Coupled CH₃ and CD₃ tops in dimethyl selenide

In dimethyl selenide (SMILES C[Se]C), top 1 is a CH₃ on Se and top 2 a CD₃ on Se. Let φᵢ be top i's angle from the potential's minimum, right-handed about the bond that points out to it. With pᵢ = −i∂/∂φᵢ, yᵢ = 1 − cos 3φᵢ and sᵢ = sin 3φᵢ, the model on the torus is, in cm⁻¹,

H = 5.46p₁² + 2.93p₂² − 0.22p₁p₂ + 266y₁ + 266y₂ + 2y₁y₂ + 10s₁s₂.

The potential was fitted to MP2/def2-TZVPP energies of relaxed structures (rms error 3 cm⁻¹), and the kinetic terms come from the moments of inertia; the rounded numbers define H. Each pᵢ is conserved modulo 3. Let E(σ₁,σ₂) be the lowest level with pᵢ ≡ σᵢ, and bound E(0,0), E(1,0), E(0,1), E(1,1) and E(1,−1) well enough to order them. All claims are about this model, not about experiment.

Bounds, including derived ones and the separated tops' levels, are rounded outwards (lower ones down, upper ones up), unless marked ≈. The percentage comes from the printed numbers.

First separate the tops, using −0.22p₁p₂ ≥ −0.11(p₁² + p₂²), 2y₁y₂ ≥ 0 and 10s₁s₂ ≥ −5(s₁² + s₂²). Then H ≥ h₁ + h₂, with h₁ = 5.35p₁² + 266y₁ − 5s₁² and h₂ = 2.82p₂² + 266y₂ − 5s₂². Plane waves with a bounded tail give their two lowest levels from below: h₁ has 75.687 and 220.832 for σ = 0, and 75.689 and 220.739 for σ = ±1; h₂ has 55.536 and 163.464 for σ = 0, and 55.536 and 163.463 for σ = ±1. The sum of the two tops' lowest levels bounds a sector's lowest level. The smaller sum with one top excited, β, bounds its next level.

sector | separable bound | β
(0,0) | 131.223 | 239.151
(1,0) | 131.225 | 239.153
(0,1) | 131.223 | 239.15
(1,1) | 131.225 | 239.152
(1,−1) | 131.225 | 239.152

Against the upper bound E(0,0) ≤ 135.137100 found below, this is 3.91 too low (2.9% of E(0,0), in 400 ms), whereas the product state closest to the last Ritz vector below gives E(0,0) ≤ 135.195, 0.058 higher. Switching on one coupling at a time (uncertified), −0.22p₁p₂ moves the level by −0.012 and leaves a slack of 1.8; 2y₁y₂ moves the level by 0.034 and leaves a slack of 0.035; 10s₁s₂ moves the level by −0.017 and leaves a slack of 2.1.

In waves with pᵢ = σᵢ + 3kᵢ, the diagonal is the kinetic energy plus 534, and the elements for a step in (p₁, p₂) are −134 for ±(3, 0), −134 for ±(0, 3), −2 for ±(3, 3) and 3 for ±(3, −3). Keep |kᵢ| ≤ M. The Ritz vector's mean and variance, evaluated exactly, go into Temple's inequality with β. In the table it first beats the separable bound at M = 3, where it is 135.511 − 231.68/(239.151 − 135.511) ≈ 133.28 for E(0,0). Differences between sectors are taken before the levels' bounds are rounded.

M | E(0,0) | E(1,0) − E(0,0) | E(0,1) − E(0,0) | E(1,1) − E(1,−1) | time
1 | [−146, 192] | [−364, 341] | [−353, 340] | [−388, 389] | 7 ms
2 | [114, 142] | [−29, 28] | [−28, 28] | [−32, 32] | 20 ms
3 | [133.2, 135.6] | [−2.6, 2.3] | [−2.7, 2.4] | [−3.2, 3.2] | 30 ms
4 | [135.050, 135.150] | [−0.11, 0.11] | [−0.15, 0.11] | [−0.17, 0.17] | 40 ms
5 | [135.1349, 135.1374] | [−0.0001, 0.0049] | [−0.0043, 0.0027] | [−0.0047, 0.0047] | 60 ms
6 | [135.137070, 135.137102] | [0.002453, 0.002518] | [−6×10⁻⁵, 6×10⁻⁵] | [−8×10⁻⁵, 8×10⁻⁵] | 100 ms
7 | [135.137099, 135.137100] | [0.0024857, 0.0024863] | [1.701×10⁻⁵, 1.795×10⁻⁵] | [−7×10⁻⁷, 7×10⁻⁷] | 100 ms
8 | [135.137099, 135.137100] | [0.0024860, 0.0024861] | [1.7663×10⁻⁵, 1.7669×10⁻⁵] | [−4.4×10⁻⁹, 3.6×10⁻⁹] | 200 ms
9 | [135.137099, 135.137100] | [0.0024860, 0.0024861] | [1.7666×10⁻⁵, 1.7667×10⁻⁵] | [−4.54×10⁻¹⁰, −4.24×10⁻¹⁰] | 300 ms
10 | [135.137099, 135.137100] | [0.0024860, 0.0024861] | [1.7666×10⁻⁵, 1.7667×10⁻⁵] | [−4.3888×10⁻¹⁰, −4.3879×10⁻¹⁰] | 400 ms

The sign of E(1,0) − E(0,0) is fixed at M = 6, the sign of E(0,1) − E(0,0) is fixed at M = 7 and the sign of E(1,1) − E(1,−1) is fixed at M = 9. The last row's bounds also put E(1,0) − E(0,1) in [0.0024683, 0.0024684] and E(1,1) − E(1,0) in [1.7666×10⁻⁵, 1.7667×10⁻⁵], so the order in dimethyl selenide is E(0,0) < E(0,1) < E(1,0) < E(1,1) < E(1,−1). The splitting E(1,0) − E(0,0) is 74.528 to 74.532 MHz. For independent tops the splittings would add; here the mean of E(1,±1) departs from that by an amount in [−6.43×10⁻¹¹, −6.41×10⁻¹¹]. Alone, and uncertified, −0.22p₁p₂ would make E(1,1) − E(1,−1) equal to −4.6×10⁻¹⁰, and 10s₁s₂ to −8.3×10⁻¹⁴.

Gaps and ratios use the printed bounds unless stated. Intermediate decimals and uncertified values are each rounded from full precision. The conclusions use the row M = 10.